What an optimal T2′ certificate looks like

Example 1: the acetaldehyde enolate with its H4–C1–C2–O dihedral at 115°, in 6-31G

The acetaldehyde enolate (C₂H₃O⁻, SMILES C=C[O-], with its heavy atoms numbered from the left), turned about its C1–C2 bond so that the dihedral H4–C1–C2–O is 115° (from 180°). Its nuclei are fixed at these points, in Å:
C1 −0.102 0.196 −1.151
C2 −0.143 −0.318 0.1
O 0.285 0.157 1.189
H4 0.472 −0.278 −1.939
H5 −0.636 1.098 −1.418
H6 −0.649 −1.339 0.152
We keep 18 electrons in 30 localized RHF/6-31G orbitals, and freeze 6 core electrons. Filled in Hartree–Fock: 1 = σ(C1–C2), 2 = π(C1–C2), 3 = σ(C1–H4), 4 = σ(C1–H5), 5 = σ(C2–O), 6 = π(C2–O), 7 = σ(C2–H6), 8 = sp(O), 9 = p(O). Empty: 10 = σ*(C1–C2), 11 = π*(C1–C2–O), 12 = σ*(C1–H4), 13 = σ*(C1–H5), 14 = σ*(C2–O), 15 = σ*(C2–H6). Outer (empty, and beyond the valence shells): 16–19 = s, px, py, pz on C1; 20–23 = s, px, py, pz on C2; 24–27 = s, px, py, pz on O; 28 = s on H4; 29 = s on H5; 30 = s on H6.

H is the Hamiltonian in these orbitals, defined by its integrals rounded to doubles, and E₀ is its lowest singlet energy, in this finite basis and not the continuum. Energies are in millihartree, measured from the Hartree–Fock energy, rounded to −152.15831 hartree. Hartree–Fock means the solution that our iterations reach, which need not be the lowest. Bounds are proved, rounding errors included, and other numbers are only computed. The bounds are rounded outwards, and the windows between them come from the printed numbers. A solve can stop short of its optimum, usually by under 0.1 millihartree, so two solves of the same program can differ slightly.

A lower bound L comes from a semidefinite program that writes H − L as a sum of squares, plus terms that vanish at this electron number and spin. The P, Q and G conditions supply the squares O†O in which O is a sum of terms a_p a_q (P), of terms a†_p a†_q (Q), or of terms a†_p a_q and a constant (G). The T2′ condition supplies (C + u)†(C + u) + (C + v)(C + v)†, whose three-body parts cancel. Here C is a sum of cubic terms a†_p a_q a_r, and u and v are sums of single annihilators. We use the doublet part of T2′, in which C has spin ½ and is a sum of terms E_pq a_r, where E_pq = a†_p↑ a_q↑ + a†_p↓ a_q↓. The dual program minimizes the energy over one- and two-electron density matrices that give the vanishing terms a zero mean and no allowed square a negative one. No real state need have these relaxed density matrices. A square's mean is a quadratic form in its coefficients, so each condition says that this form's matrix has no negative eigenvalue. To write it, we normal-order the terms with respect to Hartree–Fock, and count distinct products of spin-orbital operators as orthonormal.

An upper bound comes from a trial state, for which we try two or more choices of orbitals and starting point, suggested by a rough solve with T2′, and keep the most promising. Apart from the bound, we compute the state's second-order perturbation correction, from a random sample of its terms if there are too many to sum. After the rough solve, each solve starts near the trial state's density matrices or from an earlier solution, so a relaxed value that hardly affects the lower bound can stay too close to the trial state's.

A selected-CI trial state of about 500,000 determinants in localized orbitals gives E₀ ≤ −325.3, and second-order perturbation theory would lower its energy by 10.3. P, Q and G give E₀ ≥ −445.1, so the window between the bounds is 119.8 wide. Adding T2′ gives E₀ ≥ −340.6, a window of 15.3.

Where the energy is. The pair energy of two occupied orbitals is the mean of the terms of H that move an electron from each into the empty orbitals.
pair (a selection) | in the trial state | relaxed, with P, Q and G | relaxed, with T2′ too
1,1: σ(C1–C2), σ(C1–C2) | −11.1 | −18.3 | −11.7
1,2: σ(C1–C2), π(C1–C2) | −14.4 | −19.3 | −15.3
2,2: π(C1–C2), π(C1–C2) | −13.5 | −18.4 | −14.5
3,3: σ(C1–H4), σ(C1–H4) | −17.6 | −24.1 | −18.3
4,4: σ(C1–H5), σ(C1–H5) | −17.8 | −24.3 | −18.4
5,5: σ(C2–O), σ(C2–O) | −13.0 | −18.7 | −13.5
5,6: σ(C2–O), π(C2–O) | −23.2 | −27.2 | −23.9
6,6: π(C2–O), π(C2–O) | −20.6 | −24.7 | −20.9
6,8: π(C2–O), sp(O) | −14.0 | −18.2 | −15.0
6,9: π(C2–O), p(O) | −19.0 | −23.3 | −20.2
7,7: σ(C2–H6), σ(C2–H6) | −19.5 | −26.5 | −20.1

Where the slack is. The certificate isn't unique, since a conserved quantity such as N̂ times an annihilator can be moved between C and u and v. We move all of those out of C, which makes its coefficients traceless. A block's weight is the sum of its squared coefficients, its rank counts its orthogonal squares that weigh over 1 millihartree, and its slack is the mean of its squares in the trial state. The slacks add up to the window, apart from rounding. A spin multiplet of squares counts once in the rank, and in full in the weight. With T2′, the ranks can depend on how many squares our solver starts with, and need not be what the optimum requires. With P, Q and G alone:
block | rank | weight | slack
singlet P | 221 | 14000 | 10.98
triplet P | 161 | 27000 | 11.15
singlet Q | 27 | 2600 | 8.42
triplet Q | 5 | 710 | 2.25
singlet G | 198 | 35000 | 67.45
triplet G | 119 | 14000 | 19.39
With T2′:
block | rank | weight | slack
singlet P | 83 | 5700 | 0.20
triplet P | 51 | 3100 | 0.02
singlet Q | 6 | 400 | 0.14
triplet Q | 0 | under 1 | 0.00
singlet G | 20 | 2800 | 2.16
triplet G | 11 | 180 | 0.01
T2′ | 31 | 43000 | 12.68

Dressed annihilators. The Hartree–Fock state is annihilated by a_s if s is empty and by a†_s if s is filled. So call a_s the leading term of s, in u if s is empty and in v if it is filled. Let Z be the Gram matrix of the T2′ squares' coefficients, shared equally between the two spins, and let W be its block on the leading terms. Column s of Z W⁻¹ defines a square τ_s with the coefficient 1 on the leading term of s and 0 on the other leading terms. Here W is nearly singular, so in forming the τ_s we don't count the leading term of 11. With no repulsion, W could be f − μ on the empty orbitals and μ − f on the filled ones, for the Fock matrix f and a Fermi level μ. The table compares them, for the valence orbitals and one outer orbital of each type. It then gives, in thousandths, the trial state's mean of the leading term's square alone (n_s or 1 − n_s, for one spin), its mean of τ_s, and the mean of τ_s at the relaxed density matrices of P, Q and G, where a negative value is a violation. We start the solver with each W_ss near |f_ss − μ|. We stop it once the bound has settled, so a W_ss that hardly affects the bound can still be well off its optimal value.
orbital (a selection) | f_ss | W_ss | leading term alone | τ_s | τ_s, relaxed
1 σ(C1–C2) | −601 | 544 | 12.0 | 0.83 | −11.8
2 π(C1–C2) | −55 | 81 | 28.8 | 5.17 | −6.1
3 σ(C1–H4) | −415 | 427 | 13.9 | 0.75 | −9.9
4 σ(C1–H5) | −410 | 422 | 13.9 | 0.75 | −9.4
5 σ(C2–O) | −872 | 775 | 12.4 | 0.61 | −6.0
6 π(C2–O) | −240 | 240 | 31.0 | 1.79 | −15.0
7 σ(C2–H6) | −440 | 430 | 15.5 | 0.87 | −9.3
8 sp(O) | −595 | 511 | 8.4 | 0.60 | −5.5
9 p(O) | −222 | 174 | 12.4 | 1.15 | −0.4
10 σ*(C1–C2) | 1116 | 641 | 10.8 | 0.60 | −8.1
11 π*(C1–C2–O) | 512 | 98 | 43.2 | – | –
12 σ*(C1–H4) | 915 | 460 | 11.1 | 0.60 | −4.8
13 σ*(C1–H5) | 922 | 466 | 11.1 | 0.57 | −4.9
14 σ*(C2–O) | 1001 | 516 | 14.4 | 0.73 | −9.9
15 σ*(C2–H6) | 820 | 397 | 15.0 | 0.80 | −8.3
16 outer s(C1) | 1351 | 917 | 1.6 | 0.19 | −1.1
17 outer px(C1) | 1113 | 673 | 4.4 | 0.29 | −1.1
24 outer s(O) | 2103 | 1599 | 3.5 | 0.16 | −0.9
25 outer px(O) | 1533 | 1034 | 4.8 | 0.26 | −1.6
28 outer s(H4) | 1076 | 648 | 1.7 | 0.19 | 0.2

Off the diagonal:
orbitals (a selection) | f_st | W_st
5,8 (occupied) | −315 | 274
1,7 (occupied) | −120 | 108
5,7 (occupied) | −111 | 97
1,4 (occupied) | −108 | 94
13,29 (empty) | 424 | 358
12,28 (empty) | 422 | 357
15,30 (empty) | 386 | 328
10,19 (empty) | −220 | −184

Double excitations. If the state has the amplitude t on the excitation i↑ j↓ → a↑ b↓, then to first order τ_a needs the term −t E_bj a_i and τ_i the term t E_jb a_a, in order to vanish on it. First-order perturbation theory with the diagonal of f gives t = −(ai|bj)/Δ, where Δ = f_aa + f_bb − f_ii − f_jj. The trial state's counterpart is ⟨a†_a↑ a†_b↓ a_j↓ a_i↑⟩.
i,j → a,b (a selection) | (ai|bj) | Δ | first-order t | trial state | coefficient in τ_a | in τ_i
1,1 → 10,10: σ(C1–C2), σ(C1–C2) → σ*(C1–C2), σ*(C1–C2) | 144 | 3434 | −0.042 | −0.050 | 0.050 | −0.047
1,2 → 10,11: σ(C1–C2), π(C1–C2) → σ*(C1–C2), π*(C1–C2–O) | 70 | 2284 | −0.031 | −0.037 | 0.036 | −0.034
2,2 → 11,11: π(C1–C2), π(C1–C2) → π*(C1–C2–O), π*(C1–C2–O) | 62 | 1134 | −0.055 | −0.084 | – | −0.097
2,2 → 17,17: π(C1–C2), π(C1–C2) → outer px(C1), outer px(C1) | 61 | 2336 | −0.026 | −0.027 | 0.032 | 0.002
3,3 → 12,12: σ(C1–H4), σ(C1–H4) → σ*(C1–H4), σ*(C1–H4) | 154 | 2660 | −0.058 | −0.078 | 0.067 | −0.069
4,4 → 13,13: σ(C1–H5), σ(C1–H5) → σ*(C1–H5), σ*(C1–H5) | 154 | 2664 | −0.058 | −0.079 | 0.067 | −0.070
4,4 → 29,29: σ(C1–H5), σ(C1–H5) → outer s(H5), outer s(H5) | 80 | 2980 | −0.027 | −0.030 | 0.029 | −0.025
5,5 → 14,14: σ(C2–O), σ(C2–O) → σ*(C2–O), σ*(C2–O) | 175 | 3746 | −0.047 | −0.054 | 0.051 | −0.056
6,5 → 11,14: π(C2–O), σ(C2–O) → π*(C1–C2–O), σ*(C2–O) | −109 | 2625 | 0.042 | 0.043 | – | 0.052
6,6 → 11,11: π(C2–O), π(C2–O) → π*(C1–C2–O), π*(C1–C2–O) | 119 | 1504 | −0.079 | −0.100 | – | −0.119
6,6 → 11,14: π(C2–O), π(C2–O) → π*(C1–C2–O), σ*(C2–O) | 22 | 1993 | −0.011 | −0.022 | – | −0.025
6,6 → 25,25: π(C2–O), π(C2–O) → outer px(O), outer px(O) | 81 | 3546 | −0.023 | −0.021 | 0.027 | −0.013
7,7 → 15,15: σ(C2–H6), σ(C2–H6) → σ*(C2–H6), σ*(C2–H6) | 156 | 2520 | −0.062 | −0.086 | 0.074 | −0.083
7,7 → 30,30: σ(C2–H6), σ(C2–H6) → outer s(H6), outer s(H6) | 83 | 3024 | −0.027 | −0.032 | 0.031 | −0.023
8,8 → 24,24: sp(O), sp(O) → outer s(O), outer s(O) | 95 | 5396 | −0.018 | −0.021 | 0.021 | −0.017
9,9 → 26,26: p(O), p(O) → outer py(O), outer py(O) | 94 | 3574 | −0.026 | −0.029 | 0.030 | −0.019

Other terms. These are the largest coefficients of E_pq a_r in some of the τ_s. Before each we give the integral (sr|pq), to which its product with a†_s contributes.

τ_2, led by π(C1–C2):
p,q,r | (sr|pq) | coefficient
16,16,2: outer s(C1), outer s(C1), π(C1–C2) | 395 | −0.34
4,4,11: σ(C1–H5), σ(C1–H5), π*(C1–C2–O) | 75 | −0.32
3,3,11: σ(C1–H4), σ(C1–H4), π*(C1–C2–O) | 73 | −0.32
12,12,11: σ*(C1–H4), σ*(C1–H4), π*(C1–C2–O) | 77 | −0.32
13,13,11: σ*(C1–H5), σ*(C1–H5), π*(C1–C2–O) | 78 | −0.32
6,6,11: π(C2–O), π(C2–O), π*(C1–C2–O) | −71 | 0.28
8,8,11: sp(O), sp(O), π*(C1–C2–O) | −62 | 0.28
19,19,11: outer pz(C1), outer pz(C1), π*(C1–C2–O) | 54 | −0.28

τ_14, led by σ*(C2–O):
p,q,r | (sr|pq) | coefficient
8,8,8: sp(O), sp(O), sp(O) | 59 | 0.11
5,5,14: σ(C2–O), σ(C2–O), σ*(C2–O) | 742 | 0.07
9,9,5: p(O), p(O), σ(C2–O) | −158 | −0.06
8,8,5: sp(O), sp(O), σ(C2–O) | −153 | −0.06
27,27,8: outer pz(O), outer pz(O), sp(O) | 27 | 0.05
14,5,5: σ*(C2–O), σ(C2–O), σ(C2–O) | 175 | 0.05
26,26,5: outer py(O), outer py(O), σ(C2–O) | −131 | −0.05
25,25,5: outer px(O), outer px(O), σ(C2–O) | −127 | −0.04

τ_15, led by σ*(C2–H6):
p,q,r | (sr|pq) | coefficient
7,7,15: σ(C2–H6), σ(C2–H6), σ*(C2–H6) | 618 | 0.12
30,30,15: outer s(H6), outer s(H6), σ*(C2–H6) | 473 | 0.08
30,30,7: outer s(H6), outer s(H6), σ(C2–H6) | −110 | −0.08
8,8,9: sp(O), sp(O), p(O) | 84 | 0.08
22,15,15: outer py(C2), σ*(C2–H6), σ*(C2–H6) | 61 | 0.08
15,7,7: σ*(C2–H6), σ(C2–H6), σ(C2–H6) | 156 | 0.07
15,7,30: σ*(C2–H6), σ(C2–H6), outer s(H6) | −31 | 0.06
9,9,9: p(O), p(O), p(O) | 78 | 0.06

How the squares rebuild H. The term a†_s↑ a†_p↓ a_q↓ a_r↑ has the coefficient (sr|pq) in H. The T2′ squares supply it through products of a cubic term with a single operator from u or v, which can carry any of the four indices, and through products of two cubic terms. Up to rounding, the parts in each row add up to the integral.
integral (a selection) | value | single s | single r | single p | single q | two cubic terms | P | Q and G
(4,29|13,29) | −75 | −17 | −20 | 2 | −24 | 3 | −17 | −1
(5,14|5,14) | 175 | 40 | 30 | 40 | 30 | 1 | 1 | 33
(6,8|6,8) | 81 | 4 | 29 | 4 | 29 | −1 | 0 | 14
(6,8|11,8) | 51 | 0 | 20 | 2 | 21 | 4 | 0 | 3
(6,8|24,25) | 59 | 18 | 10 | 28 | −2 | 5 | 0 | 0
(7,15|7,15) | 156 | 34 | 32 | 34 | 32 | −3 | 13 | 15
(7,30|15,30) | −75 | −15 | −21 | 1 | −23 | 4 | −19 | −1
(8,9|8,9) | 110 | 22 | 9 | 22 | 9 | 0 | 0 | 47
(12,28|12,28) | 80 | −5 | −12 | −5 | −12 | −6 | 118 | 0
(13,29|13,29) | 80 | −5 | −10 | −5 | −10 | −6 | 117 | 0

Example 2: the acetaldehyde enolate with its C2–H6 bond stretched to 1.95 Å, in 6-31G

The definitions and methods carry over from above, with every symbol now referring to this example.

The acetaldehyde enolate (C₂H₃O⁻, SMILES C=C[O-], with its heavy atoms numbered from the left), with its C2–H6 bond stretched from 1.14 to 1.95 Å. Its nuclei are fixed at these points, in Å:
C1 0.203 −1.16 0
C2 −0.317 0.089 0
O 0.263 1.211 0
H4 −0.433 −2.038 0
H5 1.271 −1.337 0
H6 −2.266 0.113 0
We keep 18 electrons in 30 localized RHF/6-31G orbitals, and freeze 6 core electrons. Filled in Hartree–Fock: 1 = σ(C1–C2), 2 = πz(C1–C2), 3 = σ(C1–H4), 4 = σ(C1–H5), 5 = σ(C2–O), 6 = σ(C2–H6), 7 = sp(O), 8 = pz(O), 9 = p(O). Empty: 10 = σ*(C1–C2), 11 = πz*(C1–C2–O), 12 = σ*(C1–H4), 13 = σ*(C1–H5), 14 = σ*(C2–O), 15 = σ*(O–C2–H6). Outer (empty, and beyond the valence shells): 16–19 = s, px, py, pz on C1; 20–23 = s, px, py, pz on C2; 24–27 = s, px, py, pz on O; 28 = s on H4; 29 = s on H5; 30 = s on H6.

Energies are in millihartree, measured from the Hartree–Fock energy, rounded to −152.12710 hartree.

A selected-CI trial state of about 500,000 determinants in localized orbitals gives E₀ ≤ −353.9, and second-order perturbation theory would lower its energy by 9.1. P, Q and G give E₀ ≥ −474.6, so the window between the bounds is 120.7 wide. Adding T2′ gives E₀ ≥ −369.0, a window of 15.1.

Where the energy is.
pair (a selection) | in the trial state | relaxed, with P, Q and G | relaxed, with T2′ too
2,2: πz(C1–C2), πz(C1–C2) | −18.2 | −23.8 | −18.8
3,3: σ(C1–H4), σ(C1–H4) | −17.9 | −24.3 | −18.6
4,4: σ(C1–H5), σ(C1–H5) | −17.5 | −24.1 | −18.2
5,5: σ(C2–O), σ(C2–O) | −13.4 | −19.1 | −13.9
5,8: σ(C2–O), pz(O) | −18.8 | −23.2 | −19.5
5,9: σ(C2–O), p(O) | −18.9 | −22.9 | −19.7
6,6: σ(C2–H6), σ(C2–H6) | −30.1 | −35.0 | −31.1
8,9: pz(O), p(O) | −23.6 | −28.5 | −24.6

Where the slack is. With P, Q and G alone:
block | rank | weight | slack
singlet P | 218 | 14000 | 11.10
triplet P | 155 | 27000 | 10.58
singlet Q | 29 | 2700 | 8.94
triplet Q | 6 | 770 | 2.60
singlet G | 197 | 34000 | 67.66
triplet G | 114 | 14000 | 19.70
With T2′:
block | rank | weight | slack
singlet P | 83 | 5600 | 0.18
triplet P | 51 | 2900 | 0.02
singlet Q | 8 | 620 | 0.25
triplet Q | 0 | under 1 | 0.00
singlet G | 19 | 2900 | 2.06
triplet G | 8 | 120 | 0.00
T2′ | 31 | 43000 | 12.42

Dressed annihilators.
orbital (a selection) | f_ss | W_ss | leading term alone | τ_s | τ_s, relaxed
1 σ(C1–C2) | −683 | 555 | 13.1 | 0.85 | −13.2
2 πz(C1–C2) | −167 | 136 | 31.9 | 2.07 | −10.8
3 σ(C1–H4) | −466 | 416 | 13.8 | 0.72 | −9.5
4 σ(C1–H5) | −483 | 433 | 13.8 | 0.73 | −10.2
5 σ(C2–O) | −905 | 746 | 13.7 | 0.64 | −7.4
6 σ(C2–H6) | −169 | 152 | 53.6 | 2.43 | −16.7
7 sp(O) | −639 | 496 | 8.9 | 0.70 | −6.7
8 pz(O) | −266 | 185 | 22.3 | 1.70 | −4.5
9 p(O) | −262 | 179 | 25.5 | 2.39 | −12.3
10 σ*(C1–C2) | 1036 | 627 | 12.3 | 0.69 | −7.2
11 πz*(C1–C2–O) | 483 | 145 | 40.8 | 1.84 | −28.6
12 σ*(C1–H4) | 861 | 474 | 11.1 | 0.57 | −4.0
13 σ*(C1–H5) | 858 | 473 | 11.6 | 0.66 | −4.0
14 σ*(C2–O) | 973 | 542 | 15.4 | 0.73 | −8.1
15 σ*(O–C2–H6) | 452 | 123 | 63.8 | 3.15 | −21.6
16 outer s(C1) | 1299 | 932 | 1.4 | 0.16 | −0.9
17 outer px(C1) | 1199 | 834 | 1.4 | 0.18 | −0.6
24 outer s(O) | 2127 | 1666 | 3.5 | 0.16 | −0.8
25 outer px(O) | 1537 | 1082 | 5.2 | 0.25 | −1.3
28 outer s(H4) | 1042 | 687 | 1.6 | 0.18 | 0.1

Off the diagonal:
orbitals (a selection) | f_st | W_st
5,7 (occupied) | −323 | 278
1,5 (occupied) | −110 | 100
1,4 (occupied) | −106 | 91
1,3 (occupied) | −106 | 92
13,29 (empty) | 414 | 348
10,18 (empty) | −215 | −178
24,26 (empty) | −186 | −191
14,26 (empty) | −175 | −131

Double excitations.
i,j → a,b (a selection) | (ai|bj) | Δ | first-order t | trial state | coefficient in τ_a | in τ_i
1,1 → 10,10: σ(C1–C2), σ(C1–C2) → σ*(C1–C2), σ*(C1–C2) | 143 | 3438 | −0.042 | −0.049 | 0.049 | −0.048
1,2 → 10,11: σ(C1–C2), πz(C1–C2) → σ*(C1–C2), πz*(C1–C2–O) | 97 | 2369 | −0.041 | −0.045 | 0.046 | −0.047
2,2 → 11,11: πz(C1–C2), πz(C1–C2) → πz*(C1–C2–O), πz*(C1–C2–O) | 114 | 1300 | −0.088 | −0.116 | 0.114 | −0.149
2,2 → 19,19: πz(C1–C2), πz(C1–C2) → outer pz(C1), outer pz(C1) | 67 | 2342 | −0.029 | −0.027 | 0.033 | −0.011
2,6 → 11,15: πz(C1–C2), σ(C2–H6) → πz*(C1–C2–O), σ*(O–C2–H6) | −34 | 1271 | 0.027 | 0.026 | −0.029 | 0.038
3,3 → 12,12: σ(C1–H4), σ(C1–H4) → σ*(C1–H4), σ*(C1–H4) | 157 | 2654 | −0.059 | −0.080 | 0.070 | −0.069
3,3 → 28,28: σ(C1–H4), σ(C1–H4) → outer s(H4), outer s(H4) | 77 | 3016 | −0.026 | −0.029 | 0.027 | −0.024
4,4 → 13,13: σ(C1–H5), σ(C1–H5) → σ*(C1–H5), σ*(C1–H5) | 155 | 2682 | −0.058 | −0.078 | 0.067 | −0.067
4,4 → 29,29: σ(C1–H5), σ(C1–H5) → outer s(H5), outer s(H5) | 76 | 3028 | −0.025 | −0.028 | 0.026 | −0.023
5,5 → 14,14: σ(C2–O), σ(C2–O) → σ*(C2–O), σ*(C2–O) | 180 | 3756 | −0.048 | −0.055 | 0.051 | −0.058
5,9 → 14,15: σ(C2–O), p(O) → σ*(C2–O), σ*(O–C2–H6) | −88 | 2592 | 0.034 | 0.035 | −0.033 | 0.041
6,6 → 10,15: σ(C2–H6), σ(C2–H6) → σ*(C1–C2), σ*(O–C2–H6) | −18 | 1826 | 0.010 | 0.033 | −0.021 | 0.041
6,6 → 13,15: σ(C2–H6), σ(C2–H6) → σ*(C1–H5), σ*(O–C2–H6) | −11 | 1648 | 0.007 | 0.026 | −0.017 | 0.035
6,6 → 15,15: σ(C2–H6), σ(C2–H6) → σ*(O–C2–H6), σ*(O–C2–H6) | 127 | 1242 | −0.102 | −0.175 | 0.128 | −0.208
6,6 → 30,30: σ(C2–H6), σ(C2–H6) → outer s(H6), outer s(H6) | 85 | 2904 | −0.029 | −0.025 | 0.032 | −0.005
6,9 → 15,15: σ(C2–H6), p(O) → σ*(O–C2–H6), σ*(O–C2–H6) | −3 | 1335 | 0.002 | −0.030 | 0.038 | −0.029
8,5 → 11,14: pz(O), σ(C2–O) → πz*(C1–C2–O), σ*(C2–O) | −91 | 2627 | 0.035 | 0.035 | −0.037 | 0.043
8,8 → 11,11: pz(O), pz(O) → πz*(C1–C2–O), πz*(C1–C2–O) | 82 | 1498 | −0.055 | −0.058 | 0.061 | −0.079
8,8 → 27,27: pz(O), pz(O) → outer pz(O), outer pz(O) | 124 | 3522 | −0.035 | −0.036 | 0.040 | −0.015
8,9 → 11,15: pz(O), p(O) → πz*(C1–C2–O), σ*(O–C2–H6) | 64 | 1463 | −0.044 | −0.040 | 0.047 | −0.056
9,9 → 15,15: p(O), p(O) → σ*(O–C2–H6), σ*(O–C2–H6) | 78 | 1428 | −0.055 | −0.062 | 0.072 | −0.082

Other terms.

τ_2, led by πz(C1–C2):
p,q,r | (sr|pq) | coefficient
3,3,11: σ(C1–H4), σ(C1–H4), πz*(C1–C2–O) | 99 | −0.22
12,12,11: σ*(C1–H4), σ*(C1–H4), πz*(C1–C2–O) | 100 | −0.22
19,19,11: outer pz(C1), outer pz(C1), πz*(C1–C2–O) | 95 | −0.22
19,19,2: outer pz(C1), outer pz(C1), πz(C1–C2) | 418 | −0.22
13,13,11: σ*(C1–H5), σ*(C1–H5), πz*(C1–C2–O) | 100 | −0.21
4,4,11: σ(C1–H5), σ(C1–H5), πz*(C1–C2–O) | 99 | −0.21
16,16,2: outer s(C1), outer s(C1), πz(C1–C2) | 378 | −0.19
18,18,11: outer py(C1), outer py(C1), πz*(C1–C2–O) | 66 | −0.18

τ_3, led by σ(C1–H4):
p,q,r | (sr|pq) | coefficient
28,28,3: outer s(H4), outer s(H4), σ(C1–H4) | 493 | −0.20
12,12,3: σ*(C1–H4), σ*(C1–H4), σ(C1–H4) | 636 | −0.16
28,28,12: outer s(H4), outer s(H4), σ*(C1–H4) | −110 | 0.16
28,12,28: outer s(H4), σ*(C1–H4), outer s(H4) | −74 | 0.15
3,3,3: σ(C1–H4), σ(C1–H4), σ(C1–H4) | 676 | −0.12
12,28,3: σ*(C1–H4), outer s(H4), σ(C1–H4) | 121 | −0.08
28,12,12: outer s(H4), σ*(C1–H4), σ*(C1–H4) | −32 | 0.08
28,3,28: outer s(H4), σ(C1–H4), outer s(H4) | 77 | −0.08

How the squares rebuild H.
integral (a selection) | value | single s | single r | single p | single q | two cubic terms | P | Q and G
(3,12|3,12) | 157 | 28 | 36 | 28 | 36 | −6 | 16 | 18
(3,28|12,28) | −74 | −15 | −20 | 1 | −24 | 4 | −19 | −1
(4,29|13,29) | −74 | −16 | −20 | 1 | −23 | 4 | −17 | −1
(5,14|5,14) | 180 | 40 | 31 | 40 | 31 | 2 | 1 | 34
(7,8|7,8) | 100 | 23 | 4 | 23 | 4 | −1 | 0 | 45
(7,8|7,11) | 46 | 15 | 0 | 15 | 6 | 4 | 0 | 6
(7,8|24,27) | 76 | 31 | 11 | 5 | 21 | 7 | 0 | 0
(7,9|7,9) | 100 | 27 | 4 | 27 | 4 | 0 | 0 | 38
(7,9|24,25) | 62 | 28 | 9 | 3 | 17 | 6 | 0 | 0
(13,29|13,29) | 81 | −4 | −15 | −4 | −15 | −6 | 125 | 1
(20,23|20,23) | 86 | 3 | −2 | 3 | −2 | 12 | 72 | 1